The Neumann gap of a polyomino of 16 squares

· A · · · · ·
· B · C · · ·
D E F G H I ·
J · K L M N O
· · · · P · ·

With ∂ψ/∂n = 0 on the boundary of these 16 unit squares, the continuum −∇² has λ₁ = 0. Bound λ₂. How good are the upper bounds from its area and moments?

Bounds are rounded outwards (lower ones down, upper ones up). Widths and ratios come from the printed bounds.

Let m be the mean of ψ on a square. Over adjacent pairs, Σ(m − m′)² ≤ ∫|∇ψ|², and the variance within the squares is at most ∫|∇ψ|²/π². Adding the variances between and within them gives 1/λ₂ ≤ 1/a + 1/π², where a is the gap of the squares' graph Laplacian.

Dropping FK, HM and IN leaves a tree. Join every pair of squares by its path. By Cauchy–Schwarz, 16/a is at most the largest total length of the paths through one link.

link | smaller side | sizes | each side's summed distances to it | total length
FG | ABDEFJ | 6, 10 | 11, 19 | 6×10 + 10×11 + 6×19 = 284
GL | KLMNOP | 6, 10 | 9, 21 | 6×10 + 10×9 + 6×21 = 276
EF | ABDEJ | 5, 11 | 6, 29 | 5×11 + 11×6 + 5×29 = 266
LM | MNOP | 4, 12 | 4, 32 | 4×12 + 12×4 + 4×32 = 224
MN | NO | 2, 14 | 1, 45 | 2×14 + 14×1 + 2×45 = 132
BE | AB | 2, 14 | 1, 43 | 2×14 + 14×1 + 2×43 = 128
DE | DJ | 2, 14 | 1, 43 | 2×14 + 14×1 + 2×43 = 128
GH | HI | 2, 14 | 1, 33 | 2×14 + 14×1 + 2×33 = 108
NO | O | 1, 15 | 0, 59 | 15 + 59 = 74
AB | A | 1, 15 | 0, 57 | 15 + 57 = 72
DJ | J | 1, 15 | 0, 57 | 15 + 57 = 72
HI | I | 1, 15 | 0, 47 | 15 + 47 = 62
MP | P | 1, 15 | 0, 47 | 15 + 47 = 62
KL | K | 1, 15 | 0, 39 | 15 + 39 = 54
CG | C | 1, 15 | 0, 35 | 15 + 35 = 50

So a ≥ 4/71 and λ₂ ≥ 0.0560. The full Laplacian has the diagonal (1, 2, 1, 2, 3, 3, 4, 3, 2, 1, 2, 3, 4, 3, 1, 1). With 0.123 taken off it, the pivots are 0.877, 0.737, 0.877, 1.88, 0.987, 1.86, 2.20, 2.42, 1.46, −0.147, 2.15, 2.13, 2.77, 1.58, 0.246, 0.014. Only J's is negative, so a > 0.123 and λ₂ ≥ 0.121. From above, try a bilinear ψ with these corner values:

  ·  23  23   ·   ·   ·   ·   ·
  ·  20  21  −6  −5   ·   ·   ·
 21  18  13  −2  −7 −14 −16   ·
 22  20   6  −2  −9 −14 −17 −19
 23  23   0  −3 −11 −14 −18 −19
  ·   ·   ·   · −14 −13   ·   ·

Summed from A to P, ∫|∇ψ|² = (40 + 210 + 66 + 52 + 660 + 916 + 226 + 226 + 40 + 34 + 280 + 352 + 106 + 76 + 16 + 28)/6 = 1664/3, ∫ψ² = (17050 + 11760 + 924 + 14788 + 7620 + 952 + 1012 + 4468 + 8392 + 17440 + 136 + 1582 + 5236 + 8968 + 11998 + 6094)/36 = 29605/9 and ∫ψ = −5/4. Without its mean, ψ gives λ₂ ≤ 0.169. On triangles of diameter h, Crouzeix–Raviart elements with Liu's correction, and conforming linear ones, give these lower and upper bounds:

h | edges | lower | upper | width/upper | time
1 | 110 | 0.133 | 0.173 | 23% | 9 ms
1/2 | 412 | 0.144 | 0.161 | 11% | 20 ms
1/4 | 1592 | 0.1487 | 0.1551 | 4.1% | 40 ms
1/8 | 6256 | 0.1506 | 0.1532 | 1.7% | 0.3 s (also bounding λ₃ to λ₆)

From the picture's lower left corner, the centroid is (13/4, 9/4), the variances of x and y are 157/48 and 49/48, and their covariance is −11/16. So 4x − y, less its mean, gives λ₂ ≤ 0.289, which is 1.9 times the table's 0.1532. The disc of equal area (Szegő–Weinberger) gives 1.8412²π/16 ≤ 0.666, or 4.3 times.